Thermal correlation of the spin-½ XY ferromagnet on the CdSO₄ net with two types of bond at T = 10

The infinite CdSO₄ net has sites A and B in each cell (x,y,z). With a bare letter meaning cell 0, the bonds of type 1 are the translates of A–A(0,1,0), A–B and A–B(0,0,−1); those of type 2 are the translates of B–B(1,0,0). Each site has Pauli matrices X, Y, Z, and H is the sum of −XᵢXⱼ − YᵢYⱼ over bonds of type 1 and −(1/2) XᵢXⱼ − (1/2) YᵢYⱼ over bonds of type 2. Bound ⟨X₁X₂⟩, where spin 1 is on A and spin 2 is on A(0,1,0), in any equilibrium state at temperature T = 10 that has all of H's symmetries.

Bounds are rounded outwards (lower ones down, upper ones up), unless marked "about". Gaps come from the printed numbers.

In equilibrium no local operator a can lower the free energy, which gives the energy–entropy balance ⟨a†[H,a]⟩/T ≥ ⟨a†a⟩ ln(⟨a†a⟩/⟨aa†⟩). The right side is convex, and so at least its tangent (1 + t)⟨a†a⟩ − c⟨aa†⟩ whenever c ≥ eᵗ.

Number the nearby sites 3 = A(0,−1,0), 4 = B, 5 = B(0,0,−1), 6 = A(0,2,0), 7 = B(0,1,0), 8 = B(0,1,−1). Then [H, X₁] = 2iZ₁Y₂ + 2iZ₁Y₃ + 2iZ₁Y₄ + 2iZ₁Y₅ and [H, Z₁] = 2iY₁X₂ + 2iY₁X₃ − 2iX₁Y₂ − 2iX₁Y₃ + 2iY₁X₄ − 2iX₁Y₄ + 2iY₁X₅ − 2iX₁Y₅, and so on. Symmetry, with complex conjugation, reduces the averages needed below to m₁ = ⟨X₁X₂⟩, m₂ = ⟨Z₁Z₂⟩, m₃ = ⟨X₁X₄⟩, m₄ = ⟨X₂X₃⟩ and m₅ = ⟨X₂X₄⟩. Each inequality is scaled to whole numbers.

For a lower bound:
a = X₂ + X₁ − iY₁Z₂ − iZ₁Y₂ has ⟨a†a⟩ = 4 + 4m₂, ⟨aa†⟩ = 4 + 8m₁ − 4m₂ and ⟨a†[H,a]⟩ = −8 + 16m₁ − 8m₂ + 32m₃, and with t = 1/2, c = 5/3 gives −1 + 112m₁ − 101m₂ + 24m₃ ≥ 0.
a = Z₂ − iX₁Y₂ + iY₁X₂ − Z₁ has ⟨a†a⟩ = 4 − 8m₁ − 4m₂, ⟨aa†⟩ = 4 + 8m₁ − 4m₂ and ⟨a†[H,a]⟩ = −16 + 48m₁ + 16m₂ + 32m₃ − 16m₄ − 32m₅, and with t = 1/2, c = 5/3 gives −7 + 226m₁ + 7m₂ + 24m₃ − 12m₄ − 24m₅ ≥ 0.
The positive operator (1 + X₂X₄)(1 − X₁X₄) gives 1 − m₁ − m₃ + m₅ ≥ 0.
Added with weights 1, 11, 262, these make 184 + 2336m₁ − 24m₂ + 26m₃ − 132m₄ − 2m₅ ≥ 0. As no m exceeds 1 in size, m₁ ≥ −23/146, about −0.158.

For an upper bound:
a = X₂ + X₁ + iY₁Z₂ + iZ₁Y₂ has ⟨a†a⟩ = 4 + 8m₁ − 4m₂, ⟨aa†⟩ = 4 + 4m₂ and ⟨a†[H,a]⟩ = 8 + 32m₁ − 8m₂ + 32m₃ + 16m₄ + 32m₅, and with t = 1, c = 11/4 gives 19 − 64m₁ + 91m₂ + 16m₃ + 8m₄ + 16m₅ ≥ 0.
a = Z₂ + iX₁Y₂ − iY₁X₂ − Z₁ has ⟨a†a⟩ = 4 + 8m₁ − 4m₂, ⟨aa†⟩ = 4 − 8m₁ − 4m₂ and ⟨a†[H,a]⟩ = 16 + 48m₁ − 16m₂ + 32m₃ + 16m₄ + 32m₅, and with t = 3/2, c = 9/2 gives 6 − 32m₁ − 6m₂ + 2m₃ + m₄ + 2m₅ ≥ 0.
The positive operator (1 − X₂X₄)(1 − X₁X₄) gives 1 + m₁ − m₃ − m₅ ≥ 0.
Added with weights 1, 15, 45, these make 154 − 499m₁ + m₂ + m₃ + 23m₄ + m₅ ≥ 0. As no m exceeds 1 in size, m₁ ≤ 180/499, about 0.361.

Imposing this for every a on k connected sites, at 12 equally spaced t up to ±0.6875, with stationarity and positive density matrices on k + 1 sites, is a semidefinite program. Gaps are relative to a 14-site cluster's uncertified 0.098.
k | shapes of k sites | unknown averages | m₁ ≥ | m₁ ≤ | gap | time
1 | 2 | 6 | −1.000 | 1.000 | 2041% | 0.2 s
2 | 3 | 18 | 0.033 | 0.178 | 148% | 0.4 s
3 | 6 | 194 | 0.059 | 0.145 | 88% | 5 s

At k = 3, the range is [−0.708, 0.708] without the balance inequalities, [0.051, 0.329] with only the negative t, [0.052, 0.146] with only the positive t, and [0.058, 0.148] with four t up to ±0.5625. Leaving out stationarity changes neither end by as much as 0.001. At other temperatures, with the t spaced to suit, it is [0.022, 0.028] at T = 40, [0.040, 0.060] at T = 20, [0.041, 0.383] at T = 5 and [−0.065, 0.668] at T = 5/2.